Lower bounds from smaller clusters, for charges (+3, −1, −1, −2) of masses (5, 3, 3, 1)

Four point charges move in continuous three-dimensional space, with H = Σ pᵢ²/2mᵢ + Σᵢ<ⱼ qᵢqⱼ/rᵢⱼ and ħ = 1. Particles 1 to 4 have charges +3, −1, −1, −2 and masses 5, 3, 3, 1. E is the bottom of the spectrum, at zero total momentum, with identical particles symmetric in space. Labels such as 12 name groups of particles. Bound E by splitting H.

Bounds are rounded outwards (lower ones down, upper ones up). Gaps, and percentages of them, come from the printed numbers.

If H is split into pieces, E is at least the sum of their ground energies. An attraction −g/r with kinetic energy νk²/2, where the momentum k is conjugate to the separation, has the ground energy −g²/(2ν). An isolated pair has ν = 1/mᵢ + 1/mⱼ:
attracting pairs | g | ν | energy alone
12, 13 | 3 | 8/15 | −8.438
14 | 6 | 1.2 | −15

Drop the repulsions (23, 24, 34) and divide each particle's kinetic energy equally among its attractions. Rounded down, the pairs get ν₁₂ = ν₁₃ = 0.4; ν₁₄ = 16/15, so E ≥ −½[2 × 9/0.4 + 36/(16/15)] = −39.375. Better, particle 1 gives 0.5 to 12 and 0.5 to 13. Then ν₁₂ = ν₁₃ = 13/30; ν₁₄ = 1, and E ≥ −½[2 × 9/(13/30) + 36/1] ≥ −38.770.

At zero total momentum p₁ can be eliminated, and any combination Σcₙpₙ with cⱼ − cᵢ = 1 (and c₁ = 0) is conjugate to the separation of i and j. A semidefinite program picks
k₁₂ = p₂ + 0.19p₃ + 0.14p₄, ν₁₂ = 0.501
k₁₃ = 0.19p₂ + p₃ + 0.14p₄, ν₁₃ = 0.501
k₁₄ = 0.1p₂ + 0.1p₃ + p₄, ν₁₄ = 1.174
To three decimals, Σνk² is 0.531p₂² + 0.531p₃² + 1.194p₄² + 0.404p₂·p₃ + 0.402p₂·p₄ + 0.402p₃·p₄, and twice the kinetic energy is 0.533p₂² + 0.533p₃² + 1.2p₄² + 0.4p₂·p₃ + 0.4p₂·p₄ + 0.4p₃·p₄. Unrounded, the latter minus the former is positive semidefinite. So E ≥ −½[2 × 9/0.501 + 36/1.174] ≥ −33.297.

A triple can also keep part of a repulsion. Each takes a positive part of the kinetic form, which fixes its three ν (rounded here, with their shares of the isolated values; the rest of each is spent in triples that lack that pair). Its energy is at least inf (hφ)/φ for its Hamiltonian h and any φ > 0 (Barta). Here log φ is a polynomial of 255 terms in compactified distances, and Bernstein expansions verify the infimum. With optimized shares:
123: potential −1.05/r₁₂ − 1.05/r₁₃ + 1/r₂₃, with ν₁₂ = 0.1961 (37%), ν₁₃ = 0.1961 (37%), ν₂₃ = 0.1316 (20%). Its pair 12 alone would have −2.811, and the triple is above −3.0768.
124 (and likewise 134): potential −1.95/r₁₂ − 3/r₁₄ + 2/r₂₄, with ν₁₂ = 0.3334 (63%), ν₁₄ = 0.5999 (50%), ν₂₄ = 0.6011 (45%). Its pair 14 alone would have −7.501, and the triple is above −7.8110.
So E ≥ −3.0768 − 2 × 7.8110 ≥ −18.699.

From above, 200 correlated Gaussians give E ≤ −18.135, in ball arithmetic. Relative to that energy:
pieces | E ≥ | gap | seconds
pairs, equal shares | −39.375 | 117% | –
pairs, tuned shares | −38.770 | 114% | –
pairs, mixed momenta | −33.297 | 84% | 0.01
triples | −18.699 | 3.1% | 32
Thus −18.699 ≤ E ≤ −18.135, from the row for triples. Triples close 96% of the gap that pairs leave.

The rest is uncertified. The triples' own trial energies add up to −18.573, so up to about 22% of their gap comes from bounding them, and the rest from the splitting. With the repulsions dropped, the best triples would give about −33.0. In the Gaussian state the repulsion is 2.15 (23) and 8.64 (24, 34), or 71% of the pairs' gap of 15.162. Each triple's mean in that state exceeds its bound. The last column is the loss, relative to |E|, of the best splitting without that triple and its copies.
triple | mean | excess, over all copies | loss without it
123 | −2.9200 | 0.1568 | 14%
124 (×2) | −7.6077 | 0.4066 | 59%

The relaxations' optimal ⟨1/r⟩, beside the Gaussian state's:
pairs | coupling | pairs' optimum | triples' optimum | Gaussians
12, 13 | −3 | 5.99 | 3.8 | 3.82
14 | −6 | 5.11 | 4.0 | 4.02
23 | +1 | dropped | 1.9 | 2.15
24, 34 | +2 | dropped | 2.0 | 2.16